One hole at infinite repulsion on a graph of six sites and seven bonds

Five electrons, at most one to a site, move with the hopping T for each spin, whose one-particle matrix is also called T. For this Hamiltonian H, enclose the lowest eigenvalue E₀, and compare it with the fully polarized states, for
  (a) T = (c₁†c₂ + 3c₁†c₃ + 3c₂†c₃ + c₃†c₄ + c₃†c₅ + c₄†c₆ + c₅†c₆ + h.c.)
  (b) T = (3c₁†c₂ + c₁†c₃ + c₂†c₃ + 3c₃†c₄ + 3c₃†c₅ + 3c₄†c₆ + 3c₅†c₆ + h.c.)
  (c) T = (3c₁†c₂ + 3c₁†c₃ + 2c₂†c₃ + c₃†c₄ + c₃†c₅ + 3c₄†c₆ + 3c₅†c₆ + h.c.)
  (d) T = (c₁†c₂ + c₁†c₃ + c₂†c₃ + c₃†c₄ + c₃†c₅ + 3c₄†c₆ + 3c₅†c₆ + h.c.)

Bounds are rounded outwards (lower ones down, upper ones up). Percentages come from the rounded numbers as printed.

(a) Split a state by the hole's site. Each hop maps one part unitarily onto another, so by Cauchy–Schwarz the energy is at least that of one particle whose amplitudes are the parts' norms, with every hopping negative (Nagaoka). For a positive vector, the least ratio of image to vector bounds that matrix from below. The negative hoppings map (3, 3, 4, 1, 1, 1) to (−15, −15, −20, −5, −5, −2), so E₀ ≥ −5.

Among polarized electrons the hole moves with −T. Here −T already has only negative hoppings, so a polarized state is a ground state. The amplitudes (6, 6, 8, 2, 2, 1) go to (−30, −30, −40, −9, −9, −4), and ⟨H⟩ = −720/145 = −144/29 ≤ −4.9655.

Hence −5 ≤ E₀ ≤ −4.9655, a gap of 0.69% of the trial energy's depth below the spectrum's mean (at 0). Numerically (uncertified) E₀ ≈ −4.9708, so the lower bound has 85% of the slack.

(b) The negative hoppings map (4, 4, 13, 12, 12, 12) to (−25, −25, −80, −75, −75, −72), so E₀ ≥ −25/4 = −6.25.

Here −T already has only negative hoppings, so a polarized state is a ground state. The amplitudes (3, 3, 9, 8, 8, 8) go to (−18, −18, −54, −51, −51, −48), and ⟨H⟩ = −1794/291 = −598/97 ≤ −6.1649.

Hence −6.25 ≤ E₀ ≤ −6.1649, a gap of 1.4% of the trial energy's depth below the spectrum's mean (at 0). Numerically E₀ ≈ −6.1686, so the lower bound has 96% of the slack.

(c) The negative hoppings map (18, 16, 18, 8, 8, 9) to (−102, −90, −102, −45, −45, −48), so E₀ ≥ −17/3 ≥ −5.6667.

Here −T already has only negative hoppings, so a polarized state is a ground state. The amplitudes (7, 6, 7, 3, 3, 3) go to (−39, −35, −39, −16, −16, −18), and ⟨H⟩ = −906/161 ≤ −5.6273.

Hence −5.6667 ≤ E₀ ≤ −5.6273, a gap of 0.70% of the trial energy's depth below the spectrum's mean (at 0). Numerically E₀ ≈ −5.6309, so the lower bound has 91% of the slack.

(d) The negative hoppings map (3, 3, 8, 15, 15, 20) to (−11, −11, −36, −68, −68, −90), so E₀ ≥ −68/15 ≥ −4.5334.

Here −T already has only negative hoppings, so a polarized state is a ground state. The amplitudes (1, 1, 3, 6, 6, 8) go to (−4, −4, −14, −27, −27, −36), and ⟨H⟩ = −662/147 ≤ −4.5034.

Hence −4.5334 ≤ E₀ ≤ −4.5034, a gap of 0.67% of the trial energy's depth below the spectrum's mean (at 0). Numerically E₀ ≈ −4.5045, so the lower bound has 96% of the slack.